Weighted cluster bounds for the Hubbard model with exchange on the square lattice of coupled ladders at n = 1

Spin-½ electrons move on an infinite two-dimensional lattice with sites A and B in each cell. Each cell's bonds, with the far end's cell offset in brackets, are of three types:
  α (in ladders): A–B, with t = 1, J = 0.5
  β (in ladders): A–A(0,1), B–B(0,1), with t = 1, J = 0.5
  γ (between ladders): B–A(1,0), with t = 0.3, J = 0.04
Each site has four bonds.

  H = Σ_bonds [−t T_ij + J S_i·S_j] + Σ_sites (U/2) q_i²,

with T_ij = Σ_σ (c†_iσ c_jσ + h.c.), q_i = n_i − 1 and S_i the spin at i. Here U = 3. There is n = 1 electron per site, and e is the ground-state energy per site. How well do clusters of 2 to 8 sites bound e from below?

Bounds are rounded outwards (lower ones down, upper ones up), and levels are rounded down unless marked “about”. Unless stated otherwise, gaps and percentages come from the printed numbers.

Single bonds. Sharing each site's terms equally among its bonds writes H as a sum of two-site operators h.
  α, 1 per cell: h = −T_12 + 0.5 S_1·S_2 + 0.375(q_1² + q_2²). With N = 0 to 4 electrons the lowest levels are 0.75, −0.625, 0.1875 − 0.0625√1105 ≥ −1.8901, −0.625 and 0.75.
  β, 2 per cell: the same h as α.
  γ, 1 per cell: h = −0.3 T_12 + 0.04 S_1·S_2 + 0.375(q_1² + q_2²). The levels are 0.75, 0.075, 0.36 − 0.03√569 ≥ −0.3557, 0.075 and 0.75.
The minima add, so e ≥ [−1.8901 + 2 × (−1.8901) − 0.3557]/2 = −3.0130.

Upper bounds come from trial states. Uncorrelated sites, filled at random so as to minimize just the on-site terms, have energy 0. A Hartree–Fock state in a doubled cell (local spins up to 0.34, hardly any net spin) gives e ≤ −0.9070. Separate strips holding 3/4 of the bonds, in matrix-product states of bond dimension 120, give e ≤ −1.0020. A gap is the distance from a lower bound to −1.0020, relative to the energy 1.0020 gained over the uncorrelated sites.

Anderson's clusters. Averaging a ground state over the lattice's symmetries keeps its energy and gives equivalent terms equal means. All sites are equivalent. So if a cluster operator h has the same total coefficient, for each type of term, as one cell of H, then 2e = ⟨h⟩, which is at least the lowest level λ of h over all sectors of particle number and Sᶻ. Particle–hole symmetry makes a chemical potential unnecessary. A cluster's means refer to the lowest state of h, or to a mixture if there are several. Several clusters (I, II, …) may share h, and then their λ add. In equal sharing, each of them counts once for every symmetric copy that it has per cell. The table gives the lower bound on e when each total is shared equally, and when the shares are optimized. Sites are named by position, so B10 is site B of cell (1,0).
row | sites | shape | bonds | largest sector | equal weights | optimized | gap | seconds
(a) | A00 B00 A01; B00 B01 A10 | path; path | 1α 1β; 1β 1γ | 9 | −2.1903 | −1.9713 | 97% | 0.1
(b) | A00 B00 B01 A10 | star | 1α 1β 1γ | 36 | −2.0804 | −1.8580 | 85% | <0.1
(c) | A00 B00 A01 B01 A10 | 4-ring, one dangling site | 2α 2β 1γ | 100 | −1.7789 | −1.6905 | 69% | 0.2
(d) | B00 A01 B01 B02 A11 | star | 1α 2β 1γ | 100 | −1.5392 | −1.3063 | 30% | 0.1
(e) | A00 B00 A01 B01 A10 A11 | two 4-rings | 2α 3β 2γ | 400 | −1.6981 | −1.6697 | 67% | 0.3
(f) | A00 B00 A01 B01 B02 A11 | 4-ring, two dangling sites | 2α 3β 1γ | 400 | −1.4643 | −1.2653 | 26% | 0.8
(g) | A00 B00 A01 B01 A02 B02 A11 | two 4-rings, one dangling site | 3α 4β 1γ | 1225 | −1.4135 | −1.2382 | 24% | 1
(h) | A00 B00 A01 B01 A02 B02 A10 A11 | three 4-rings | 3α 5β 2γ | 4900 | −1.4610 | −1.2288 | 23% | 68
(i) | B01 A10 B10 A11 B11 A12 B12 A21 | two 4-rings, two dangling sites | 3α 4β 2γ | 4900 | −1.4441 | −1.2333 | 23% | 4
With equal weights (e), (h) and (i) each lose to some smaller cluster. Optimized, (d) with 5 sites beats every equal-weight row. At equal size, optimized (d) beats (c) and (f) beats (e) despite having fewer bonds.

Number the sites as listed, from 1. Row (a) has bonds α 12, β 13 in I and β 12, γ 13 in II. Its optimized weights round to
  h on I = −T_12 − 1.51 T_13 + 0.5 S_1·S_2 + 0.91 S_1·S_3 + 1.91 q_1² − 0.07 q_2² + 0.29 q_3².
  h on II = −0.49 T_12 − 0.3 T_13 + 0.09 S_1·S_2 + 0.04 S_1·S_3 + 0.7 q_1² + 0.19 q_2² − 0.02 q_3².
With 0, 1, 2, … electrons the lowest levels are about 2.13, −0.92, −3.114, −3.113, −3.114, −0.92, 2.13 on I; 0.87, −0.19, −0.829, −0.829, −0.829, −0.19, 0.87 on II. The proved minima give e ≥ [−3.1144 − 0.8290]/2 = −1.9717. A separate certificate, not shown, has less rounded coefficients, and its own minima over all particle numbers give −1.9713.

Row (d) has bonds α 23, β 13 34, γ 35. Its optimized weights round to
  h = −T_23 − 2(T_13 + T_34)/2 − 0.3 T_35 + 0.5 S_2·S_3 + (S_1·S_3 + S_3·S_4)/2 + 0.04 S_3·S_5 − 0.05(q_1² + q_4²)/2 − 0.02 q_2² + 3.07 q_3².
The levels are about 3.00, −0.86, −2.611, −2.611, −2.612, −2.613, −2.612, −2.611, −2.611, −0.86, 3.00. The proved minimum gives e ≥ −2.6131/2 ≥ −1.3066. A separate certificate with less rounded coefficients gives −1.3063.

Row (f) has bonds α 12 34, β 13 24 45, γ 46. Its optimized weights round to
  h = −0.27 T_12 − 0.73 T_34 − 0.23 T_13 − 0.98 T_24 − 0.79 T_45 − 0.3 T_46 + 0.01 S_1·S_2 + 0.49 S_3·S_4 + 0.06 S_1·S_3 + 0.58 S_2·S_4 + 0.36 S_4·S_5 + 0.04 S_4·S_6 + 0.34 q_1² + 0.11 q_2² − 0.04 q_3² + 2.49 q_4² + 0.1 q_5².
The levels are about 3.00, −0.20, −1.85, −2.27, −2.490, −2.527, −2.532, −2.527, −2.490, −2.27, −1.85, −0.20, 3.00. The proved minimum gives e ≥ −2.5316/2 = −1.2658. A separate certificate with less rounded coefficients gives −1.2653.

Row (i) has bonds α 23 45 67, β 24 35 46 57, γ 14 58. In its certificate, h is the sum over rows of the coefficient times the average of the operators.
operators | equal share | mean at equal shares (uncertified) | optimized coefficient, rounded
T_ij on α bonds, total −1:
  T_23, T_67 | 2/3 | 0.94 | −0.3
  T_45 | 1/3 | 0.03 | −0.7
q_i², total 3:
  q_1², q_8² | 1/4 | 0.02 | 0
  q_2², q_3², q_6², q_7² | 1/2 | 0.31 | 0.78
  q_4², q_5² | 1/4 | 0.34 | 2.22
S_i·S_j on α bonds, total 0.5:
  S_2·S_3, S_6·S_7 | 2/3 | −0.20 | −0.11
  S_4·S_5 | 1/3 | −0.05 | 0.61
The terms that leave no choice add −2(T_24 + T_35 + T_46 + T_57)/4 − 0.3(T_14 + T_58)/2 + (S_2·S_4 + S_3·S_5 + S_4·S_6 + S_5·S_7)/4 + 0.04(S_1·S_4 + S_5·S_8)/2.
The levels are about 3.00, 0.90, −0.95, −1.46, −1.99, −2.28, −2.460, −2.463, −2.467, −2.463, −2.460, −2.28, −1.99, −1.46, −0.95, 0.90, 3.00. The proved minimum gives e ≥ −2.4670/2 = −1.2335. A separate certificate with less rounded coefficients gives −1.2333. Equal weights let ⟨T_23⟩ exceed ⟨T_45⟩ by 0.91, and the optimum brings both to about 0.66.

Reweighting (i) gains 0.2108, or 48% of its gap at equal weights. By the unrounded bounds of separate runs, reweighting only q_i² gives 47% of that gain, only T_ij gives 31% and only S_i·S_j gives 22%. Reweighting all but q_i² gives 40%, all but T_ij gives 72% and all but S_i·S_j gives 95%.

The gap 0.2313 of (i) splits among the terms of H by the difference of their uncertified means:
term | coefficient per site | mean in the bound | in the best trial state | part of the gap
T_ij on α bonds | −0.5 | 0.6622 | 0.6450 | 0.0086
T_ij on β bonds | −1 | 1.1182 | 0.8205 | 0.2977
T_ij on γ bonds | −0.15 | 0.3508 | 0.0000 | 0.0526
q_i² | 1.5 | 0.2913 | 0.2198 | −0.1073
S_i·S_j on α bonds | 0.25 | −0.1379 | −0.2391 | −0.0253
S_i·S_j on β bonds | 0.5 | −0.2664 | −0.2581 | 0.0042
S_i·S_j on γ bonds | 0.02 | −0.0341 | 0.0000 | 0.0007
These approximate parts add up to 0.2312.

Result: −1.2288 ≤ e ≤ −1.0020, a gap of 23%. The lower bound comes from row (h), by a separate certificate that is not shown. The best mean-field energy found, −0.9070, is too high by 0.0950 to 0.3218.